Delsarte–Yudin bounds for 114 particles on the sphere S⁴ with the image-screened repulsion 1/r − 1/√(r² + 0.64)

N = 114 classical particles lie on the unit sphere in ℝ⁵, and r is the chord between two. The energy E sums 1/r − 1/√(r² + 0.64) over all 6441 pairs, and E₀ is its minimum.

Bounds are rounded outwards (lower ones down, upper ones up). Gaps come from the printed bounds, and shares of the gap are rounded so that they add up.

Write 1/r − 1/√(r² + 0.64) as f(t), with t = x·y = 1 − r²/2. The zonal polynomials of S⁴ are P₁ = t, P₂ = (5t² − 1)/4, P₃ = (7t³ − 3t)/4, P₄ = (21t⁴ − 14t² + 1)/8, P₅ = (33t⁵ − 30t³ + 5t)/8, P₆ = (429t⁶ − 495t⁴ + 135t² − 5)/64, … By the addition theorem, each structure factor S_k = 1 + (1/57) Σ_pairs P_k(t) is a sum of squares. For h = Σ c_k P_k,
E = 6498 c₀ − 57 h(1) + Σ_pairs (f − h) + 57 Σ_(k≥1) c_k S_k,
so E₀ ≥ 6498 c₀ − 57 h(1) if h ≤ f and c₁, c₂, … ≥ 0.

Where should h touch f? The uniform moments are ⟨t^j⟩ = 0, 1/5, 0, 3/35, 0, 1/21, 0, 1/33, 0, … If S₁ to S_m vanished, a particle's 113 partners would have Σ t^j = 114⟨t^j⟩ − 1 = −1, 109/5, −1, 307/35, −1, 31/7, −1, 27/11, −1, … up to j = m. Rule m, the Gauss or Radau quadrature for these sums, puts w partners at each root t of a polynomial. As f's derivatives are nonnegative, its Hermite interpolant there is an h ≤ f. Each has c_k ≥ 0, and proves E₀ ≥ 57 Σ w f. The last column is the rule's own 1 + Σ w P_(m+1)(t), which no real configuration can make negative. All entries are calculated from the unrounded t and w.
m | polynomial | t (w) | f(t) | lower bound | S_(m+1)
1 | 113t + 1 | −0.009 (113) | 0.09059 | 583 | −27
2 | (t + 1)(70t − 13) | −1 (18.54), 0.186 (94.46) | 0.03576, 0.1197 | 682 | −30
3 | 135t² + 5t − 26 | −0.458 (55.26), 0.421 (57.74) | 0.05532, 0.1834 | 777.8 | −12
4 | (t + 1)(91t² − 21t − 13) | −1 (5.41), −0.280 (63.92), 0.511 (43.67) | 0.03576, 0.06600, 0.2248 | 811.0 | −12
5 | 329t³ + 35t² − 131t − 5 | −0.668 (24.76), −0.038 (58.61), 0.600 (29.63) | 0.04599, 0.08727, 0.2845 | 836.9 | −5.7
6 | (t + 1)(441t³ − 77t² − 147t + 11) | −1 (2.03), −0.535 (33.96), 0.073 (52.93), 0.637 (24.08) | 0.03576, 0.05155, 0.1012, 0.3177 | 845.36 | −4.8
7 | 336t⁴ + 105t³ − 189t² − 35t + 11 | −0.791 (10.82), −0.358 (37.76), 0.175 (44.25), 0.662 (20.17) | 0.04169, 0.06091, 0.1176, 0.3446 | 849.60 | −0.80
8 | (t + 1)(363t⁴ + 78t³ − 198t² − 26t + 11) | −1 (0.47), −0.745 (12.94), −0.324 (37.25), 0.189 (42.6), 0.665 (19.74) | 0.03576, 0.04323, 0.06305, 0.1203, 0.3476 | 849.93 | 3.7
At m = 9, 297t⁵ + 1155t⁴ + 150t³ − 630t² − 95t + 35 has a root outside (−1, 1). Rule 8 has S₁₀ = 5.4, S₁₁ = −2.9, S₁₂ = −0.74, S₁₃ = 1.7, S₁₄ = 1.4.

For an explicit h of degree 5, round the nodes to −0.7, −0.7, 0, 0, 0.6, 0.6 (doubled where h is tangent). Calculated unrounded and shown to 5 decimals, f's divided differences are
order 0: 0.04481, 0.04481, 0.09165, 0.09165, 0.2847, 0.2847
order 1: 0.03636, 0.06692, 0.12043, 0.32175, 0.81884
order 2: 0.04365, 0.07644, 0.33554, 0.82848
order 3: 0.04684, 0.19931, 0.82156
order 4: 0.11729, 0.47865
order 5: 0.27797
h = 0.04481 + 0.03636(t + 0.7) + 0.04365(t + 0.7)² + 0.04684(t + 0.7)²t + 0.11729(t + 0.7)²t² + 0.27797(t + 0.7)²t²(t − 0.6)
= 0.09165 + 0.12043t + 0.08497t² + 0.11375t³ + 0.33966t⁴ + 0.27797t⁵
= 0.13776 + 0.23536 P₁ + 0.24913 P₂ + 0.2094 P₃ + 0.1294 P₄ + 0.06739 P₅.
Here f − h = (t + 0.7)²t²(t − 0.6)² f⁽⁶⁾(ξ)/720 ≥ 0, h(1) = 1.0284 and E₀ ≥ 836.

Rule 8 violates S₁₁ ≥ 0. Linear programs go further, with h ≤ f proved in interval arithmetic.
degree | k > 8 held at S_k ≈ 0 | nearest shells t (w) with w ≥ 0.01, uncertified | lower bound | next S_k ≤ −0.002 (k ≤ 26) | seconds
11 | 11 | −0.26 (30.94), 0.201 (40.61), 0.666 (19.48) | 850.08 | S₁₂ = −1.7 | 0.07
12 | 11, 12 | −0.162 (22.7), 0.215 (37.75), 0.667 (19.26) | 850.17 | S₁₃ = −1.3 | 0.07
13 | 11, 12, 13 | −0.025 (20.06), 0.246 (31.35), 0.67 (18.82) | 850.39 | S₁₈ = −0.049 | 0.05
18 | 11, 12, 13, 18 | −0.027 (20.07), 0.245 (31.46), 0.67 (18.83) | 850.39 | S₂₁ = −0.17 | 0.06
26 | 11, 12, 13, 21 | −0.027 (19.8), 0.245 (31.5), 0.67 (18.82) | 850.39 | – | 0.1

The best of 1000 numerical descents has, numerically, 114 inequivalent sites, with t from −0.955 to 0.760. Its verified energy gives 850.39 ≤ E₀ ≤ 851.85. Random positions average 975.3, so the correlation energy (the amount that the upper bound saves) is 123.5. Relative to the correlation energy, the gap is 218% at degree 1, 138% at 2, 60% at 3, 33% at 4, 12% at 5, 5.3% at 6, 1.8% at 7, 1.6% at 8, 1.4% at 11, 1.4% at 12, 1.2% at 13, 1.2% at 18 and 1.2% at 26.

Of the remaining gap of 1.46, Σ (f − h) supplies 57.3% (all shares are uncertified, and from unrounded values). Here the trial's pairs are assigned to the relaxed optimum's nearest shell in t:
r | partners, relaxed | partners, trial | share of gap
0.813 | 18.8 | 19.26 | 44.2%
1.229 | 31.5 | 30.72 | 7.8%
1.433 | 19.8 | 19.26 | 0.3%
1.598 | 2.69 | 11.28 | under 0.1%
1.660 | 26.2 | 16.89 | 0.1%
1.813 | 8.14 | 9.68 | 0.4%
1.919 | 5.87 | 5.89 | 4.5%
The S_k supply 42.7%, with 11.1% from those that the next table leaves out. Forbidding P_k at degree 26 adds the last column to the relative gap. A 0 means zero within the solvers' tolerance.
k | c_k | relaxed S_k | trial S_k | share of gap | loss
1 | 0.250 | 0 | 1.4×10⁻⁷ | under 0.1% | 412%
2 | 0.286 | 0 | 7.3×10⁻⁵ | 0.1% | 189%
6 | 0.0651 | 0 | 0.017 | 4.3% | 9.7%
7 | 0.0247 | 0 | 0.078 | 7.6% | 3.1%
8 | 0 | 0.36 | 1.1 | 0% | 0
9 | 0 | 4.1 | 3.2 | 0% | 0
10 | 0 | 2.4 | 1.7 | 0% | 0
11 | 0.00673 | 0 | 0.53 | 14.1% | 0.29%
12 | 0.00375 | 0 | 0.38 | 5.5% | 0.25%

No slack term can exceed the gap, so a ground state has every r ≥ 0.26 (by interval bounds on the last f − h; the trial's least is 0.693) and S₁ ≤ 1.46/(57c₁) ≤ 0.11, or |Σx| ≤ 3.6.